H at 8 bohr from a hard wall, in a magnetic field of 0.6, m = −1: a lower bound from the local energy, built term by term

An electron moves at distance r from a nucleus of charge 1 fixed at the origin. A magnetic field of strength 0.6 is parallel to z. In the symmetric gauge, and with spin left out, it adds 0.6²/8 times the squared distance from the axis, and 0.6/2 times the angular momentum about it. A hard wall confines it to z ≥ −8. E is the lowest level with angular momentum −1 about the z axis. In atomic units
  H = −∇²/2 + V, with V = −1/r + 9(r² − z²)/200 − 3/10.
A large variational calculation gives E ≈ −0.074590 (computed). The task is to prove a lower bound without a basis set.

The configurations are |z| ≤ r with z ≥ −8. The lowest state is unique and has no nodes beyond those that its symmetry forces, so it is χ times a function of r and z, where χ = x − iy. As ∇²χ = 0, ∇²(χf) = χΔf, where Δf = ∇²f + 2∇χ·∇f/χ. Then
  |∇r|² = 1, |∇z|² = 1, ∇r·∇z = z/r, Δr = 4/r, Δz = 0.

The local energy of φ = χ exp(−S) is
  W = Hφ/φ = V + ΔS/2 − |∇S|²/2.
For any state ψ of this form, integration by parts gives ⟨ψ|H − W|ψ⟩ = ∫|∇ψ − ψ∇φ/φ|²/2 ≥ 0, so E ≥ inf W (Barta's inequality). Here S must be finite inside the region. It may have cusps, but no kink across a surface, which would add a delta function to W. W is concave in the coefficients of S, so optimizing them is a convex problem with one constraint for each configuration, and only a few constraints are active. Adding a multiple of f to S changes W at the rate Δf/2 − ∇S·∇f. It can raise the best bound by at most its coefficient times the sum of these rates, weighted by the active constraints' Lagrange multipliers. Limits are for ε → 0⁺. Where W diverges, the constraint is that its leading coefficient is not negative, and the rates are those of that coefficient. The rates use the printed coefficients. Multipliers and optimized values are only computed. The multipliers add up to 1, apart from those where W diverges, and negligible ones are left out. “Proved” means that W ≥ the bound, with its denominators cleared, was verified rigorously for all configurations by Bernstein subdivision. Proved bounds are rounded down, and the gaps and their percentages come from the bounds and E as printed.

Start with S = αr + βz + γ ln(8 + z), for which
  W = (2α − 1)/r + 9(r² − z²)/200 − α²/2 − 3/10 − γ/(2(8 + z)²) − (β + γ/(8 + z))²/2 − αz(β + γ/(8 + z))/r.
With γ = 0, β = 0 and α = 0.5, E ≥ −0.43 is proved, which leaves a gap of 0.36 to the computed E.
At the optimum, the active constraints are:
  (1) r = 1/ε, z = 1/ε (far away, along +z): W → −α²/2 − αβ − β²/2 − 3/10, multiplier 0.5
  (2) r = 2, z = −2 (along −z): multiplier 0.5
  (3) r = 8, z = ε − 8 (at the wall, along −z): ε²W → −γ²/2 − γ/2, multiplier 0.069
Constraint (2) lies on r = −z, where
  W = (1 − 2α)/z − 3/10 − γ/(2(8 + z)²) − (α − β − γ/(8 + z))²/2.

Each new term comes from a scan of simple ones, with constants sized from the variational wave function. Every candidate in turn is added, with all the coefficients roughly optimized, and one is picked by how much of the gap it closes, with a penalty for a long Δf. The other candidates shown are sampled afterwards, favouring those that gain, but leaving out any that beat it or nearly tie. Pairs of the candidates shown are tried too, though some may be skipped. A pair is kept only if it looks clearly better than those tried that include the term picked and have no tiny coefficient. The search also tries dropping a term that it added earlier, or changing any constant in it. These tries are reported only when they are adopted.

Round 1. About 60 candidates are tried for a term δf, including these:
  f = (r² − z²)/(10 + r)², Δf = 2(400r + 80z² − r³ + 5rz²)/(r(10 + r)⁴).
  f = r(r² − z²)/(1 + r), Δf = 2(8r² − 4z² + 11r³ − 3rz² + 4r⁴)/(r(1 + r)³).
  f = z²/(10 + r), Δf = 2/(10 + r) − 8z²/(r(10 + r)²) + 2z²/(10 + r)³.
  f = z(r² − z²)/(1 + r)², Δf = 8z/(1 + r)² − 20rz/(1 + r)³ + 20z³/(r(1 + r)³) + 6r²z/(1 + r)⁴ − 6z³/(1 + r)⁴.
  f = z(r² − z²)/(3 + r)², Δf = 8z/(3 + r)² − 20rz/(3 + r)³ + 20z³/(r(3 + r)³) + 6r²z/(3 + r)⁴ − 6z³/(3 + r)⁴.
With all the coefficients optimized again:
  f | rates at (1), (2), (3) | weighted sum | best δ | bound
  (r² − z²)/(10 + r)² | 0, 0.028, 0 | 0.014 | 24 | −0.32
  r(r² − z²)/(1 + r) | 4, 2.7, 0 | 3.4 | 0.11 | −0.10
  z²/(10 + r) | −0.5, −0.12, 0 | −0.31 | −1.4 | −0.30
  z(r² − z²)/(1 + r)² | 0, −0.89, 0 | −0.45 | no gain (meaning under about 1% of what is left to gain)
  z(r² − z²)/(3 + r)² | 0, −0.32, 0 | −0.16 | no gain
Keep r(r² − z²)/(1 + r), so that S = αr + βz + γ ln(8 + z) + δr(r² − z²)/(1 + r).
With δ = 0.113, γ = −0.3, β = 0.04 and α = 0.577, E ≥ −0.096 is proved, which leaves a gap of 0.021.
At the optimum, the active constraints are:
  (1) r = 2.63, z = 0.08 (at 88° to +z): multiplier 0.7
  (2) r = 1.46, z = 1.46 (along +z): multiplier 0.14
  (3) r = 1.5, z = −1.5 (along −z): multiplier 0.14
  (4) r = 6.6, z = −6.6 (along −z): multiplier 0.02
Constraint (2) lies on r = z, where
  W = (2α − 1)/z − 3/10 + 4δz/(1 + z) − γ/(2(8 + z)²) − (α + β + γ/(8 + z))²/2.

Round 2. About 60 candidates are tried for a term ηf, including these:
  f = 1/(1 + r − z), Δf = −4/(r(1 + r − z)³).
  f = ln(1 + r + z), Δf = 4/(r(1 + r + z)) − 2/(1 + r + z)² − 2z/(r(1 + r + z)²).
  f = z/(10 + r)², Δf = 6z/(10 + r)⁴ − 12z/(r(10 + r)³).
  f = r²/(3 + r), Δf = 10/(3 + r) − 8r/(3 + r)² + 2r²/(3 + r)³.
  f = z²/(3 + r²), Δf = 2/(3 + r²) − 18z²/(3 + r²)² + 8r²z²/(3 + r²)³.
  f = z/(10 + r), Δf = 2z/(10 + r)³ − 6z/(r(10 + r)²).
  f = (r² − z²)/(1 + r)², Δf = 2(4r + 8z² − r³ + 5rz²)/(r(1 + r)⁴).
The rates are left out, because not all their weighted sums are reliable.
With all the coefficients optimized again:
  f | best η | bound
  1/(1 + r − z) | −0.0090 | −0.0944
  ln(1 + r + z) | 0.0064 | −0.0950
  z/(10 + r)² | no gain
  r²/(3 + r) | 0.12 | −0.0923
  z²/(3 + r²) | −0.019 | −0.0943
  z/(10 + r) | no gain
  (r² − z²)/(1 + r)² | 0.035 | −0.0935
Keep r²/(3 + r), so that S = αr + βz + γ ln(8 + z) + δr(r² − z²)/(1 + r) + ηr²/(3 + r).
With η = 0.12, δ = 0.105, γ = 0, β = 0 and α = 0.52, E ≥ −0.0929 is proved, which leaves a gap of 0.018.
At the optimum, the active constraints are:
  (1) r = 2.66, z = 0.06 (at 89° to +z): multiplier 0.69
  (2) r = 1.15, z = 1.15 (along +z): multiplier 0.15
  (3) r = 5, z = −5 (along −z): multiplier 0.1
  (4) r = 1.1, z = −1.1 (along −z): multiplier 0.06
  (5) r = 8, z = ε − 8 (at the wall, along −z): ε²W → −γ²/2 − γ/2, multiplier 0.0065

Round 3. About 55 candidates are tried for a term ζf, including these:
  f = ln(2 + z²), Δf = 2/(2 + z²) − 4z²/(2 + z²)².
  f = (r² − z²)/(1 + r), Δf = 8/(1 + r) − 8r/(1 + r)² + 8z²/(r(1 + r)²) + 2r²/(1 + r)³ − 2z²/(1 + r)³.
  f = 1/(1 + r − z).
  f = z², Δf = 2. It makes ε²W → −2ζ² at r = 1/ε, z = 1/ε, so ζ = 0.
  f = r(r² − z²)/(10 + r), Δf = 16r/(10 + r) − 8z²/(r(10 + r)) − 10r²/(10 + r)² + 10z²/(10 + r)² + 2r³/(10 + r)³ − 2rz²/(10 + r)³.
  f = z³/(3 + r)³, Δf = 6z/(3 + r)³ − 30z³/(r(3 + r)⁴) + 12z³/(3 + r)⁵.
  f = z²/(3 + r²).
With all the coefficients optimized again:
  f | rates at (1), (2), (3), (4), (5) | weighted sum | best ζ | bound
  ln(2 + z²) | 0.50, −0.34, −0.26, −0.32, 0 | 0.25 | 0.0072 | −0.0911
  (r² − z²)/(1 + r) | −0.544, 1.86, 0.667, 1.90, 0 | 0.084 | no gain
  1/(1 + r − z) | 0.065, −1.7, 0.010, 0.057, 0 | −0.21 | −0.0043 | −0.0921
  r(r² − z²)/(10 + r) | −0.19, 0.41, 1.3, 0.40, 0 | 0.084 | 0.021 | −0.0915
  z³/(3 + r)³ | 0.00099, −0.034, 0.074, 0.032, 0 | 0.0049 | no gain
  z²/(3 + r²) | 0.099, −0.53, −0.16, −0.51, 0 | −0.058 | −0.0080 | −0.0921
Some of their pairs, including the one that looked best, as ζf + κg:
  f | g | best ζ, κ | bound
  ln(2 + z²) | (r² − z²)/(1 + r) | 0.0084, 0.0088 | −0.0904
  ln(2 + z²) | z²/(3 + r²) | 0.0095, −0.020 | −0.0902
  r(r² − z²)/(10 + r) | z²/(3 + r²) | 0.070, −0.061 | −0.0841
  1/(1 + r − z) | r(r² − z²)/(10 + r) | −0.019, 0.034 | −0.0904
Keep r(r² − z²)/(10 + r) and z²/(3 + r²), so that S = αr + βz + γ ln(8 + z) + δr(r² − z²)/(1 + r) + ηr²/(3 + r) + ζr(r² − z²)/(10 + r) + κz²/(3 + r²).
With κ = −0.06, ζ = 0.07, η = 0.1, δ = 0.08, γ = −0.1, β = 0.013 and α = 0.535, E ≥ −0.0844 is proved, which leaves a gap of 0.0098.
At the optimum, the active constraints are:
  (1) r = 2.51, z = 0.08 (at 88° to +z): multiplier 0.74
  (2) r = 3.6, z = −3.6 (along −z): multiplier 0.14
  (3) r = 0.8, z = 0.8 (along +z): multiplier 0.09
  (4) r = 3.2, z = 3.2 (along +z): multiplier 0.03
  (5) r = 1/ε + 2, z = −2 (far away, at 90° to +z): ε²W → −2δ² − 4δζ − 2ζ² + 9/200, multiplier 0.28

Round 4. Try other constants in the term r(r² − z²)/(10 + r), written as r(r² − z²)/(k + r):
  k = 5: −0.0802
  k = 30: −0.0888
  k = 50: −0.0900
Keep k = 5, so that S = αr + βz + γ ln(8 + z) + δr(r² − z²)/(1 + r) + ηr²/(3 + r) + ζr(r² − z²)/(5 + r) + κz²/(3 + r²).
With κ = −0.1, ζ = 0.1, η = 0.12, δ = 0.0471, γ = −0.03, β = 0.004 and α = 0.5334, E ≥ −0.0804 is proved, which leaves a gap of 0.0058.
At the optimum, the active constraints are:
  (1) r = 2, z = 0 (at 90° to +z): multiplier 0.53
  (2) r = 3.9, z = 0 (at 90° to +z): multiplier 0.19
  (3) r = 3.3, z = −3.3 (along −z): multiplier 0.13
  (4) r = 3.3, z = 3.3 (along +z): multiplier 0.09
  (5) r = 0.75, z = 0.75 (along +z): multiplier 0.06

Round 5. About 40 candidates are tried for a term νf, including these:
  f = (r² − z²)/(1 + r)².
  f = ln(3 + r²), Δf = 10/(3 + r²) − 4r²/(3 + r²)².
  f = z/(10 + r)².
  f = z²/(20 + r²), Δf = 2/(20 + r²) − 18z²/(20 + r²)² + 8r²z²/(20 + r²)³.
  f = ln(10 + z²), Δf = 2/(10 + z²) − 4z²/(10 + z²)².
  f = z²/r, Δf = 2/r − 6z²/r³.
  f = z/(3 + r)², Δf = 6z/(3 + r)⁴ − 12z/(r(3 + r)³).
With all the coefficients optimized again:
  f | rates at (1), (2), (3), (4), (5) | weighted sum | best ν | bound
  (r² − z²)/(1 + r)² | −0.14, −0.11, 0.22, 0.22, 1.3 | 0.031 | 0.031 | −0.0797
  ln(3 + r²) | 0.0300, −0.413, −0.0467, −0.0462, 1.09 | −0.0074 | −0.019 | −0.0801
  z/(10 + r)² | −0.0000017, −0.0000013, 0.0040, −0.0040, −0.0087 | −0.00036 | no gain
  z²/(20 + r²) | 0.042, 0.028, −0.14, −0.14, −0.0016 | −0.0033 | −0.21 | −0.0799
  ln(10 + z²) | 0.1, 0.1, −0.20, −0.20, 0.0077 | 0.028 | 0.11 | −0.0774
  z²/r | 0.5, 0.26, −1.2, −1.2, −3.2 | −0.14 | −0.0066 | −0.0797
  z/(3 + r)² | −0.00001, −0.0000053, 0.017, −0.017, −0.13 | −0.0071 | no gain
Keep ln(10 + z²), so that S = αr + βz + γ ln(8 + z) + δr(r² − z²)/(1 + r) + ηr²/(3 + r) + ζr(r² − z²)/(5 + r) + κz²/(3 + r²) + ν ln(10 + z²).
With ν = 0.11, κ = −0.116, ζ = 0.085, η = 0.06, δ = 0.0616, γ = −0.009, β = 0.001 and α = 0.5505, E ≥ −0.0775 is proved, which leaves a gap of 0.0029.

In all, S = 0.5505r + 0.001z − 0.009 ln(8 + z) + 0.0616r(r² − z²)/(1 + r) + 0.06r²/(3 + r) + 0.085r(r² − z²)/(5 + r) − 0.116z²/(3 + r²) + 0.11 ln(10 + z²)
gives E ≥ −0.0775. The gap is 0.82% of the first one. Optimized, all the terms give −0.0774, and leaving out one that was added earlier would give:
  without r(r² − z²)/(1 + r): −0.0926
  without r²/(3 + r): −0.0776
  without r(r² − z²)/(5 + r): −0.0824
  without z²/(3 + r²): −0.0909